Frustrating spins 1/2 and 5/2 on a triangle with a dangling site on each vertex

Sites 1, 2, 6 have spin s = 1/2; sites 3, 4, 5 have spin s = 5/2. H = Σ J Sᵢ·Sⱼ over 6 bonds:
J = 1 on 1–4, 2–5, 3–6
J = −1 on 1–3, 2–3
J = x on 1–2
As x rises from 0, bound the first point x* at which the ground state's total spin changes.

Bounds are rounded outwards (lower ones down, upper ones up), and the intercepts and slopes of the states' lines are rounded up. Percentages come from the printed bounds.

Write H = A + xB. For x ≤ 0, Lieb–Mattis applies to the sublattices {1,2,3} and {4,5,6}, of spins 2×1/2 + 5/2 = 7/2 and 2×5/2 + 1/2 = 11/2, so S = 2. Let E be the lowest energy with S = 2, and F that of the other 9 sectors. Certified diagonalization (<0.1 s) gives, at x = 0:
S | multiplets | energy ≥ | slope ⟨B⟩ ≤
0 | 8 | −6.978 | 0.107
1 | 24 | −7.204 | 0.154
2 | 37 | −7.429 | 0.202
3 | 41 | −7.125 | 0.199
4 | 36 | −6.693 | 0.193
5 | 28 | −6.095 | 0.183
The 4 sectors left out have energy ≥ −5.259.

Split B into solvable pieces:
  S₁·S₂ ≥ −(1/2)×(1/2 + 1) = −0.75
So B ≥ −0.75. By Weyl, F ≥ −7.204 − 0.75x while E's state at x = 0 gives E ≤ −7.428 + 0.202x, so x* ≥ 0.224/0.952 ≥ 0.235.

E and F are concave, so they lie above their chords and below their states' lines ⟨A⟩ + x⟨B⟩. The spin holds while one of E's lines is under F's chords, and has changed once one of F's lines is under E's chords. A coarse scan first finds the spin changed at x = 3, so start there.
x = 3: E ≥ −6.956 with line −7.199 + 0.082x, and F ≥ −6.965 (S = 1) with line −6.866 − 0.032x.
  −7.428 + 0.202x minus F's chord is −0.224 at 0 and 0.143 at 3, so x* ≥ 3×0.224/0.367 ≥ 1.83.
  −6.866 − 0.032x minus E's chord is 0.563 at 0 and −0.006 at 3, so x* ≤ 3×0.563/0.569 ≤ 2.97.
x = 2.5: E ≥ −7.006 with line −7.301 + 0.119x, and F ≥ −6.961 (S = 1) with line −7.001 + 0.017x.
  [0, 2.5] is safe: at worst, at 2.5, −7.003 < −6.961.
  −7.199 + 0.082x minus F's chord is −0.033 at 2.5 and 0.012 at 3, so x* ≥ 2.5 + 0.5×0.033/0.045 ≥ 2.866.
  −6.866 − 0.032x minus E's chord is 0.06 at 2.5 and −0.006 at 3, so x* ≤ 2.5 + 0.5×0.06/0.066 ≤ 2.955.
x = 2.9: E ≥ −6.965 with line −7.224 + 0.09x, and F ≥ −6.962 (S = 1) with line −6.897 − 0.022x.
  [2.5, 2.9] is safe: at worst, at 2.9, −6.963 < −6.962.
  −7.224 + 0.09x minus F's chord is −0.001 at 2.9 and 0.011 at 3, so x* ≥ 2.9 + 0.1×0.001/0.012 ≥ 2.908.
  −6.897 − 0.022x minus E's chord is 0.0042 at 2.9 and −0.007 at 3, so x* ≤ 2.9 + 0.1×0.0042/0.0112 ≤ 2.938.
x = 2.95: E ≥ −6.9597 with line −7.2122 + 0.0857x, and F ≥ −6.9632 (S = 1) with line −6.8823 − 0.0273x.
  −7.2122 + 0.0857x minus F's chord is −0.00167 at 2.9 and 0.003815 at 2.95, so x* ≥ 2.9 + 0.05×0.00167/0.005485 ≥ 2.915.
  −6.8823 − 0.0273x minus E's chord is 0.00353 at 2.9 and −0.003135 at 2.95, so x* ≤ 2.9 + 0.05×0.00353/0.006665 ≤ 2.927.
x = 2.92: E ≥ −6.9623 with line −7.2194 + 0.0881x, and F ≥ −6.9624 (S = 1) with line −6.8916 − 0.0242x.
  −7.2194 + 0.0881x minus F's chord is −0.00191 at 2.9 and 0.000252 at 2.92, so x* ≥ 2.9 + 0.02×0.00191/0.002162 ≥ 2.9176.
  −6.8916 − 0.0242x minus E's chord is 0.000036 at 2.92 and −0.00329 at 2.95, so x* ≤ 2.92 + 0.03×0.000036/0.003326 ≤ 2.9204.

So 2.9176 ≤ x* ≤ 2.9204. The width is 0.096% of the lower end, and Weyl's bound reached 8.1% of that end. Classical spins start to cant near 2.50. Further diagonalization finds a ground state with S = 1 at x = 2.93 and 3; S = 0 at x = 5; S = 2 at x = 10.